Stretching zero-point energy of 1,1,2,2-tetrachlorodisilane

Consider the 7 bonds of 1,1,2,2-tetrachlorodisilane (SMILES Cl[SiH](Cl)[SiH](Cl)Cl), with the dihedral H–Si–Si–H near 65°, leaving out all other motion: 1 and 2 are Si–Cl (2.071 Å, a = 1.53 Å⁻¹); 3 is Si–Si (2.353 Å, a = 1.23 Å⁻¹); 4 and 5 are Si–Cl (2.077 Å, a = 1.52 Å⁻¹); 6 and 7 are Si–H (1.485 Å, a = 1.5 Å⁻¹). With Δrᵢ a bond's extension and aᵢ its Morse parameter, let xᵢ = aᵢΔrᵢ ∈ ℝ, pᵢ = −i∂/∂xᵢ and yᵢ = 1 − exp(−xᵢ). Wilson's kinetic matrix and B3LYP/def2-SVP force constants, rounded and without couplings under 0.4%, give symmetric matrices g and f. In cm⁻¹, H = p·gp + y·fy, with

p·gp = 2.54(p₁² + p₂²) + 1.82p₃² + 2.51(p₄² + p₅²) + 39(p₆² + p₇²) − 0.74(p₁p₃ + p₂p₃) − 0.97(p₁p₅ + p₂p₄) − 0.87(p₁p₆ + p₂p₇ + p₃p₆ + p₃p₇) − 0.69(p₃p₄ + p₃p₅) − 0.86(p₄p₇ + p₅p₆),
y·fy = 31200(y₁² + y₂²) + 28200y₃² + 31000(y₄² + y₅²) + 32500(y₆² + y₇²) + 1100(y₁y₂ + y₁y₄ + y₂y₅) + 780(y₁y₃ + y₂y₃) + 2700(y₁y₅ + y₂y₄) + 550(y₁y₆ + y₂y₇) + 870(y₃y₄ + y₃y₅) + 250(y₃y₆ + y₃y₇) + 950y₄y₅ + 500(y₄y₆ + y₅y₇) + 540(y₄y₇ + y₅y₆).

Bound its lowest eigenvalue E. All claims are about this model, not about experiment.

Bounds, including any figure marked "at least", are rounded outwards (lower ones down, upper ones up); within lower bounds, ε and d·η/2 are rounded up, and the bonds' energies down. The percentages below come from the printed numbers.

Uncoupled, each bond would be a Morse oscillator with energy √(gᵢᵢfᵢᵢ) − gᵢᵢ/4, in all 2·280.875 + 226.093 + 2·278.317 + 2·1116.083 = 3576.643. Since |2gᵢⱼpᵢpⱼ| ≤ ε(gᵢᵢpᵢ² + gⱼⱼpⱼ²) for ε = |gᵢⱼ|/√(gᵢᵢgⱼⱼ), and likewise for f, paying for the cross terms leaves the shares (0.59, 0.59, 0.226, 0.601, 0.601, 0.86, 0.86) of the gᵢᵢ and (0.897, 0.897, 0.932, 0.89, 0.89, 0.969, 0.969) of the fᵢᵢ. So E ≥ 2·204.41 + 103.87 + 2·203.63 + 2·1019.35 = 2958.65, and with one quantum in bond 3 the next level is at least 3165.77.

Completing a square with any vector field F(x) gives p·gp ≥ div F − F·g⁻¹F. Take F = N(y − η) for a matrix N with diagonal d, so that div F = Σdᵢ(1 − yᵢ), and put η = f⁻¹d/2. What remains is a quadratic form, and

E ≥ tr N − d·η/2 whenever f − Nᵀg⁻¹N ⪰ 0.

For N = diag(218.5, 218.5, 115.7, 220.1, 220.1, 1084, 1084) that matrix has the pivots 10600, 10600, 18300, 8120, 7850, 942, 9.39, and E ≥ 3160.9 − 19.43. The choice N = √(gf) makes the matrix vanish. Its trace is half the sum of the harmonic frequencies 382.6, 504.8, 569.7, 598.7, 598.9, 2251.4, 2251.7, which before their rounding is at least 3578.898. It has d = (278.01, 278.01, 220.50, 275.53, 275.53, 1125.65, 1125.65) and η = (0.00396, 0.00396, 0.00353, 0.00380, 0.00380, 0.0172, 0.0172), whose unrounded values give d·η/2 ≤ 21.911.

From above, take the product of exp(−bᵢ(1 − mᵢ)xᵢ + bᵢyᵢ), with b = (110.8, 110.8, 124.5, 111.1, 111.1, 28.87, 28.87) and means ⟨y⟩ = m = (0.00401, 0.00401, 0.00363, 0.00385, 0.00385, 0.0172, 0.0172). Its energy is 1777.54 (kinetic) + 1777.63 (variances) + 21.96 (m·fm). Ritz's method multiplies it by polynomials in y. Each distance below is to the best opposite bound, 3556.987 or 3557.022, relative to the anharmonic correction 21.911.

method | bound | distance | time
N diagonal | ≥ 3141.47 | 1900% | 50 ms
N on bonds that meet (31 entries) | ≥ 3549.1 | 36% | 50 ms
N full (49 entries) | ≥ 3556.987 | 0.16% | 20 ms
degree 0 (1 function) | ≤ 3577.2 | 92% | 50 ms
degree 2 (36 functions) | ≤ 3557.86 | 4.0% | 60 ms
degree 4 (330 functions) | ≤ 3557.058 | 0.32% | 90 ms
degree 6 (1716 functions) | ≤ 3557.024 | 0.17% | 200 ms
degree 8 (6435 functions) | ≤ 3557.022 | 0.16% | 600 ms

Temple's inequality cannot start, since 3165.77 is 391 below the trial energy. So 3556.987 ≤ E ≤ 3557.022 for 1,1,2,2-tetrachlorodisilane, and the uncoupled value is too high by at least 19.

Forcing some entries of N to zero, and maximizing its trace again, shows what the 5 kinds of pair with the largest |NᵢⱼNⱼᵢ| are worth; the loss is the fall in the lower bound. Couplings are relative to the geometric mean of the diagonal, and the correlation of the y's is the Ritz state's.

pairs | bonds | in g | in f | correlation | loss
(1,5) (2,4) | Si–Cl, Si–Cl | −0.192 | 0.043 | −0.122 | 88
(1,3) (2,3) | Si–Cl, Si–Si | −0.172 | 0.013 | −0.098 | 62
(3,4) (3,5) | Si–Si, Si–Cl | −0.161 | 0.015 | −0.094 | 58
(3,6) (3,7) | Si–Si, Si–H | −0.052 | 0.004 | −0.021 | 30
(1,6) (2,7) | Si–Cl, Si–H | −0.044 | 0.009 | −0.021 | 34

For other masses, recalculate the full N, and the Ritz value at degree 8 with b and m adapted to the new g. A deuteron on bond 6 makes g₆₆ = 20.2 and 3245.256 ≤ E ≤ 3245.292.

Gaps and ratios use the printed bounds unless stated. Intermediate decimals and uncertified values are each rounded from full precision. The final lower bound is that of the full N, kept to eight decimals.